Weighted cluster bounds for the pair-hopping model on the rectangular lattice at n = 1

Spin-½ electrons move on an infinite two-dimensional lattice. The bond vectors, in the lattice basis, are of two types:
  α (chains): (1,0), with t = 1, W = 2
  β (between chains): (0,1), with t = 0.3, W = 0.18
Each site has four bonds.

  H = Σ_bonds [−t T_ij − W P_ij] + Σ_sites (U/2) q_i²,

with T_ij = Σ_σ (c†_iσ c_jσ + h.c.), q_i = n_i − 1 and P_ij = c†_i↑ c†_i↓ c_j↓ c_j↑ + h.c. Here U = 4. There is n = 1 electron per site, and e is the ground-state energy per site. How well do clusters of 2 to 8 sites bound e from below?

Bounds are rounded outwards (lower ones down, upper ones up), and levels are rounded down unless marked “about”. Unless stated otherwise, gaps and percentages come from the printed numbers.

Single bonds. Sharing each site's terms equally among its bonds writes H as a sum of two-site operators h.
  α, 1 per cell: h = −T_12 − 2 P_12 + 0.5(q_1² + q_2²). Its covalent and even ionic singlets form [[0, −2], [−2, −1]]. With N = 0 to 4 electrons the lowest levels are 1, −0.5, −0.5 − 0.5√17 ≥ −2.5616, −0.5 and 1.
  β, 1 per cell: h = −0.3 T_12 − 0.18 P_12 + 0.5(q_1² + q_2²). Its covalent and even ionic singlets form [[0, −0.6], [−0.6, 0.82]]. The levels are 1, 0.2, −0.3168, 0.2 and 1.
The minima add, so e ≥ −2.5616 − 0.3168 = −2.8784.

Upper bounds come from trial states. Uncorrelated sites, filled at random so as to minimize just the on-site terms, have energy 0. A Hartree–Fock state in a doubled cell (local spins up to 0.26, hardly any net spin) gives e ≤ −0.7485. Separate strips holding 3/4 of the bonds, in matrix-product states of bond dimension 120, give e ≤ −0.8054. A gap is the distance from a lower bound to −0.8054, relative to the energy 0.8054 gained over the uncorrelated sites.

Anderson's clusters. Averaging a ground state over the lattice's symmetries keeps its energy and gives equivalent terms equal means. So if a cluster operator h has the same total coefficient, for each type of term, as one cell of H, then e = ⟨h⟩, which is at least the lowest level λ of h over all sectors of particle number and Sᶻ. Particle–hole symmetry makes a chemical potential unnecessary. A cluster's means refer to the lowest state of h, or to a mixture if there are several. The table gives the lower bound on e when each total is shared equally, and when the shares are optimized. Sites are named by position, so 10 is the site at (1,0).
row | sites | shape | bonds | largest sector | equal weights | optimized | gap | seconds
(a) | 00 01 10 | path | 1α 1β | 9 | −2.3956 | −2.0482 | 154% | <0.1
(b) | 00 01 10 11 | 4-ring | 2α 2β | 36 | −2.0011 | −2.0011 | 148% | <0.1
(c) | 01 10 11 21 | star | 2α 1β | 36 | −1.4023 | −1.0984 | 36% | <0.1
(d) | 00 01 10 11 20 | 4-ring, one dangling site | 3α 2β | 100 | −1.4387 | −1.0926 | 36% | 0.3
(e) | 01 10 11 12 21 | star | 2α 2β | 100 | −1.4861 | −1.0522 | 31% | 0.1
(f) | 00 01 10 11 20 21 | two 4-rings | 4α 3β | 400 | −1.2462 | −1.0844 | 35% | 0.3
(g) | 01 02 10 11 12 21 | 4-ring, two dangling sites | 3α 3β | 400 | −1.5756 | −1.0517 | 31% | 3
(h) | 00 01 10 11 20 21 30 | two 4-rings, one dangling site | 5α 3β | 1225 | −1.1955 | −1.0259 | 27% | 2
(i) | 00 01 02 10 11 12 21 | two 4-rings, one dangling site | 4α 4β | 1225 | −1.5711 | −1.0511 | 31% | 4
(j) | 00 01 10 11 20 21 30 31 | three 4-rings | 6α 4β | 4900 | −1.1656 | −0.9912 | 23% | 4
(k) | 01 10 11 12 20 21 22 31 | two 4-rings, two dangling sites | 5α 4β | 4900 | −1.5115 | −1.0229 | 27% | 7
With equal weights (d), (e), (g), (i) and (k) each lose to some smaller cluster. Optimized, (c) with 4 sites beats every equal-weight row. At equal size, optimized (c) beats (b), (e) beats (d) and (g) beats (f) despite having fewer bonds.

Number the sites as listed, from 1. Row (a) has bonds α 13, β 12. Its optimized weights round to
  h = −T_13 − 0.3 T_12 − 2 P_13 − 0.18 P_12 + 1.05 q_1² + 0.95 q_3².
With 0, 1, 2, … electrons the lowest levels are about 2.00, −0.02, −2.049, −2.048, −2.049, −0.02, 2.00. The proved minimum gives e ≥ −2.0488. A separate certificate, not shown, has less rounded coefficients, and its own minimum over all particle numbers gives −2.0482.

Row (d) has bonds α 13 24 35, β 12 34. Its optimized weights round to
  h = −0.5 T_13 − 0.02 T_24 − 0.48 T_35 − 0.02 T_12 − 0.28 T_34 − 0.96 P_13 + 0.01 P_24 − 1.05 P_35 + 0.01 P_12 − 0.19 P_34 + 0.08 q_1² + 1.74 q_3² + 0.01 q_4² + 0.17 q_5².
The levels are about 2.00, −0.03, −1.04, −1.071, −1.093, −1.093, −1.093, −1.071, −1.04, −0.03, 2.00. The proved minimum gives e ≥ −1.0931. A separate certificate with less rounded coefficients gives −1.0926.

Row (e) has bonds α 13 35, β 23 34. Its optimized weights round to
  h = −(T_13 + T_35)/2 − 0.3(T_23 + T_34)/2 − 2(P_13 + P_35)/2 − 0.18(P_23 + P_34)/2 + 0.24(q_1² + q_5²)/2 + 1.76 q_3².
The levels are about 2.00, −0.04, −1.034, −1.051, −1.052, −1.052, −1.052, −1.051, −1.034, −0.04, 2.00. The proved minimum gives e ≥ −1.0525. A separate certificate with less rounded coefficients gives −1.0522.

Row (j) has bonds α 13 24 35 46 57 68, β 12 34 56 78. In its certificate, h is the sum over rows of the coefficient times the average of the operators.
operators | equal share | mean at equal shares (uncertified) | optimized coefficient, rounded
T_ij on α bonds, total −1:
  T_13, T_24, T_57, T_68 | 2/3 | 1.79 | −0.52
  T_35, T_46 | 1/3 | 0.70 | −0.48
T_ij on β bonds, total −0.3:
  T_12, T_78 | 1/2 | 0.02 | −0.11
  T_34, T_56 | 1/2 | 0.02 | −0.19
q_i², total 2:
  q_1², q_2², q_7², q_8² | 1/2 | 0.37 | 0.12
  q_3², q_4², q_5², q_6² | 1/2 | 0.41 | 1.88
P_ij on α bonds, total −2:
  P_13, P_24, P_57, P_68 | 2/3 | 0.33 | −0.94
  P_35, P_46 | 1/3 | 0.09 | −1.06
P_ij on β bonds, total −0.18:
  P_12, P_78 | 1/2 | 0.01 | −0.05
  P_34, P_56 | 1/2 | 0.01 | −0.13
The levels are about 2.00, 1.17, 0.40, −0.16, −0.67, −0.81, −0.953, −0.975, −0.997, −0.975, −0.953, −0.81, −0.67, −0.16, 0.40, 1.17, 2.00. The proved minimum gives e ≥ −0.9973. A separate certificate with less rounded coefficients gives −0.9912. Equal weights let ⟨T_13⟩ exceed ⟨T_35⟩ by 1.09, and the optimum brings both to about 1.32.

Reweighting (j) gains 0.1744, or 48% of its gap at equal weights. By the unrounded bounds of separate runs, reweighting only T_ij gives 45% of that gain, only P_ij gives 30% and only q_i² gives 6%. Reweighting all but T_ij gives 89%, all but P_ij gives 96% and all but q_i² gives 47%.

The gap 0.1858 of (j) splits among the terms of H by the difference of their uncertified means:
term | coefficient per site | mean in the bound | in the best trial state | part of the gap
T_ij on α bonds | −1 | 1.324 | 1.132 | 0.192
T_ij on β bonds | −0.3 | 0.085 | 0.049 | 0.011
q_i² | 2 | 0.378 | 0.318 | −0.120
P_ij on α bonds | −2 | 0.198 | 0.147 | 0.102
P_ij on β bonds | −0.18 | 0.007 | 0.002 | 0.001

Result: −0.9912 ≤ e ≤ −0.8054, a gap of 23%. The lower bound comes from the separate certificate for row (j). The best mean-field energy found, −0.7485, is too high by 0.0569 to 0.2427.